Is the CCSD density matrix that of any state? Tricarbon monoxide (CCCO) with C1–C2 at 1.5 Å, (12e, 11o)

The model geometry is linear, with these bond lengths in Å: C1–C2 1.28; C2–C3 1.30; C3–O 1.15. From there C1–C2 is set to 1.5 Å, the pieces moving rigidly. H is the Coulomb Hamiltonian of 12 electrons in the 11 natural orbitals of a ¹A₁ CASSCF/def2-SVP solution, with 7 inner orbitals (7 a₁) kept full. This finite model is defined by its integrals in double precision, and its lower bounds say nothing about the continuum.

Orbitals (C2v labels; main atomic weights):
1 (a₁): σ(C1–C2); C1 2s 50%, C2 2p 28%
2 (b₁), 3 (b₂): π(C3–O); O 2p 52%, C3 2p 37%
4 (a₁): σ on C1; C1 2p 52%, C1 2s 35%
5 (b₁), 6 (b₂): π(C1–C2); C2 2p 49%, C1 2p 25%
7 (b₁), 8 (b₂): π*(C1–C2, C3–O); C1 2p 64%, C3 2p 18%
9 (b₁), 10 (b₂): π*(C–C, C–O); C3 2p 41%, C2 2p 34%
11 (a₁): σ*(C1–C2); C1 2p 39%, C2 2s 34%

The determinant Φ with occupations |22222200000⟩ lies at −188.1016 hartree. E is H's lowest singlet eigenvalue, in millihartree (mEh) from there, and −E will be called the correlation energy. Which positivity conditions do the CCSD moments break, and does that take the CCSD energy below E?

Energy bounds are rounded outwards (lower ones down, upper ones up), and the Hartree–Fock, MP2, CCSD and CCSD(T) energies towards E. The bounds' gaps, and the percentages that follow, come from the printed numbers.

⟨H⟩ is linear in the one- and two-electron density matrices (the moments), so its minimum under conditions that every state obeys is a lower bound, here certified in interval arithmetic. The minimizing moments are called the optimum. With annihilators a, occupations n = a†a and their total N, ⟨B†B⟩ ≥ 0 for any linear combination B of monomials aa (D), a†a† (Q) or a†a (G). For aaa (T1) or a†aa (T2), the three-electron terms cancel in ⟨B†B + BB†⟩ ≥ 0. The moments are spin-invariant, and obey the sum rules ⟨X(N − 12)⟩ = ⟨XS_z⟩ = 0 for X = 1 or a†a.

Full CI (15,512 ¹A₁ functions) gives a state Ψ with the leading weights |22222200000⟩ 0.832, |22221111000⟩ 0.032, |22220220000⟩ 0.015, |22222002000⟩ 0.015, |22221100110⟩ 0.0051, |21122200110⟩ 0.0037. Ψ proves E ≤ −211.88 and is numerically exact, so a lower bound's gap to that is its own slack. MP2, CCSD (iterated from the CISD amplitudes) and CCSD(T) are floating-point values for the same H, on the restricted Hartree–Fock solution that Φ relaxes to. Its HOMO–LUMO gap is 0.46 hartree. In mEh from Φ, it lies at −4.75, MP2 at −185.96, CCSD at −193.49 and CCSD(T) at −209.71.

The CCSD moments are symmetrized matrix elements between its left (Λ) and right states. They obey the sum rules and give its energy, but since the two states differ, squares need not be positive. Like the optima, they are uncertified. In this selection, n with no arrow counts both spins, and S is an orbital's spin.
rounded mean of | Ψ | CCSD | DQG+T1+T2 | DQG
n₁ | 1.973 | 1.976 | 1.972 | 1.958
n₂, n₃ | 1.961 | 1.967 | 1.958 | 1.946
n₄ | 1.957 | 1.963 | 1.953 | 1.916
n₅, n₆ | 1.891 | 1.930 | 1.882 | 1.864
n₇, n₈ | 0.121 | 0.080 | 0.130 | 0.168
n₉, n₁₀ | 0.045 | 0.037 | 0.049 | 0.063
n₁₁ | 0.034 | 0.032 | 0.036 | 0.043
a†₇↑a†₇↓a₅↓a₅↑ | −0.121 | −0.107 | −0.122 | −0.148
a†₇↑a†₇↓a₄↓a₄↑ | −0.056 | −0.053 | −0.057 | −0.047
a†₉↑a†₉↓a₅↓a₅↑ | −0.052 | −0.049 | −0.054 | −0.080
S₅·S₇ | −0.029 | −0.016 | −0.031 | −0.027
S₅·S₉ | −0.010 | −0.008 | −0.010 | −0.015

An eigenvalue is the least value of a condition's mean square over B with coefficients of norm 1. For the CCSD moments:
condition | eigenvalue | its operator B
D | −0.00031 | 0.90 a₈↑a₇↑ + 0.28 a₁₀↑a₇↑ − 0.28 a₉↑a₈↑ + 0.14 a₁₀↑a₉↑ + …
Q | −0.00028 | 0.98 a†₅↑a†₆↑ − 0.14 a†₂↑a†₆↑ + 0.14 a†₃↑a†₅↑ + …
G | −0.00038 | 0.63 a†₅↑a₇↓ + 0.63 a†₆↑a₈↓ + 0.25 a†₅↑a₉↓ + 0.25 a†₆↑a₁₀↓ − 0.15 a†₂↑a₇↓ + …
T1 | above −10⁻⁵ | –
T2 | −0.00070 | 0.36 n₇↑a₅↑ − 0.28 n₅↓a₅↑ − 0.27 a†₈↑a₇↑a₆↑ + 0.23 a†₇↓a₇↑a₅↓ + 0.20 n₉↑a₅↑ + …

CCSD violates D, for example on orbitals 2, 3 [π(C3–O)], 5, 6 [π(C1–C2)] and 7, 8 [π*(C1–C2, C3–O)]. Take B₁ = a₃↑a₂↑, B₂ = a₆↑a₅↑ and B₃ = a₈↑a₇↑.
rounded mean of | Ψ | CCSD
B₁†B₁ = n₂↑n₃↑ | 0.96420 | 0.96911
B₂†B₂ = n₅↑n₆↑ | 0.90306 | 0.93414
B₃†B₃ = n₇↑n₈↑ | 0.01221 | 0.00350
B₁†B₂ = a†₂↑a†₃↑a₆↑a₅↑ | 0.00293 | 0.00210
B₁†B₃ = a†₂↑a†₃↑a₈↑a₇↑ | 0.02328 | 0.02030
B₂†B₃ = a†₅↑a†₆↑a₈↑a₇↑ | 0.07523 | 0.05563
For B = B₁ + 2B₂ − 33B₃, the last column gives ⟨B†B⟩ = 0.96911 + 4×0.93414 + 1089×0.00350 + 4×0.00210 − 66×0.02030 − 132×0.05563 = −0.15739, against 6.41801 in Ψ.

CCSD violates Q, for example on orbitals 5, 6 [π(C1–C2)], 7, 8 [π*(C1–C2, C3–O)] and 9, 10 [π*(C–C, C–O)]. Take B₁ = a†₉↑a†₁₀↑, B₂ = a†₇↑a†₈↑ and B₃ = a†₅↑a†₆↑.
rounded mean of | Ψ | CCSD
B₁†B₁ = (1−n₉↑)(1−n₁₀↑) = 1 − n₉↑ − n₁₀↑ + n₉↑n₁₀↑ | 0.95778 | 0.96471
B₂†B₂ = (1−n₇↑)(1−n₈↑) = 1 − n₇↑ − n₈↑ + n₇↑n₈↑ | 0.89143 | 0.92337
B₃†B₃ = (1−n₅↑)(1−n₆↑) = 1 − n₅↑ − n₆↑ + n₅↑n₆↑ | 0.01237 | 0.00394
B₁†B₂ = a₁₀↑a₉↑a†₇↑a†₈↑ = a†₇↑a†₈↑a₁₀↑a₉↑ | 0.00310 | 0.00217
B₁†B₃ = a₁₀↑a₉↑a†₅↑a†₆↑ = a†₅↑a†₆↑a₁₀↑a₉↑ | 0.03129 | 0.02818
B₂†B₃ = a₈↑a₇↑a†₅↑a†₆↑ = a†₅↑a†₆↑a₈↑a₇↑ | 0.07523 | 0.05563
For B = B₁ + 2B₂ − 30B₃, the last column gives ⟨B†B⟩ = 0.96471 + 4×0.92337 + 900×0.00394 + 4×0.00217 − 60×0.02818 − 120×0.05563 = −0.15353, against 4.76390 in Ψ.

CCSD violates G, for example on orbitals 3 [π(C3–O)], 5, 6 [π(C1–C2)], 7, 8 [π*(C1–C2, C3–O)] and 9 [π*(C–C, C–O)]. Take B₁ = a†₉↑a₃↓, B₂ = a†₇↑a₆↓ and B₃ = a†₅↑a₈↓.
rounded mean of | Ψ | CCSD
B₁†B₁ = n₃↓(1−n₉↑) = n₃↓ − n₃↓n₉↑ | 0.96179 | 0.96790
B₂†B₂ = n₆↓(1−n₇↑) = n₆↓ − n₆↓n₇↑ | 0.90054 | 0.93178
B₃†B₃ = (1−n₅↑)n₈↓ = n₈↓ − n₅↑n₈↓ | 0.01558 | 0.00674
B₁†B₂ = a†₃↓a₉↑a†₇↑a₆↓ = −a†₃↓a†₇↑a₉↑a₆↓ | −0.00377 | −0.00282
B₁†B₃ = a†₃↓a₉↑a†₅↑a₈↓ = −a†₃↓a†₅↑a₉↑a₈↓ | 0.02485 | 0.02439
B₂†B₃ = a†₆↓a₇↑a†₅↑a₈↓ = −a†₅↑a†₆↓a₈↓a₇↑ | −0.09414 | −0.07634
For B = B₁ − 3B₂ − 35B₃, the last column gives ⟨B†B⟩ = 0.96790 + 9×0.93178 + 1225×0.00674 + 6×0.00282 − 70×0.02439 − 210×0.07634 = −0.11136, against 6.66587 in Ψ.

The lower bounds L are:
conditions | L | gap over −E | seconds
DQ | −3450.72 | 1529% | 0.7
DQG | −265.18 | 25% | 0.8
DQG+T1 | −240.92 | 14% | 2.2
DQG+T1+T2 | −215.59 | 1.8% | 19
Each comes with an identity ⟨H⟩ − L = a sum of squares, which holds for any moments that obey the sum rules. Split by condition, the certificates found give, in mEh:
certificate | moments | D | Q | G | T1 | T2 | rounding | ⟨H⟩ − L
DQ | Ψ | 609.13 | 2629.70 | – | – | – | 0.01 | 3238.84
DQ | CCSD | 607.95 | 2649.28 | – | – | – | 0.00 | 3257.23
DQG | Ψ | 5.72 | 9.31 | 38.26 | – | – | 0.01 | 53.30
DQG | CCSD | 5.46 | 10.40 | 55.83 | – | – | 0.00 | 71.69
DQG+T1 | Ψ | 0.71 | 1.73 | 13.57 | 13.02 | – | 0.01 | 29.04
DQG+T1 | CCSD | 0.61 | 3.12 | 31.17 | 12.53 | – | 0.00 | 47.43
DQG+T1+T2 | Ψ | 0.00 | 0.06 | 0.73 | 0.04 | 2.88 | 0.00 | 3.71
DQG+T1+T2 | CCSD | 0.00 | 0.24 | 3.71 | 0.03 | 18.11 | 0.01 | 22.10

CCSD is at least 18.39 mEh above E (about 8.7% of −E), although no state has its moments. CCSD(T) is at least 2.17 mEh above E (about 1.0% of −E). MP2 is at least 25.92 mEh above E (about 12% of −E).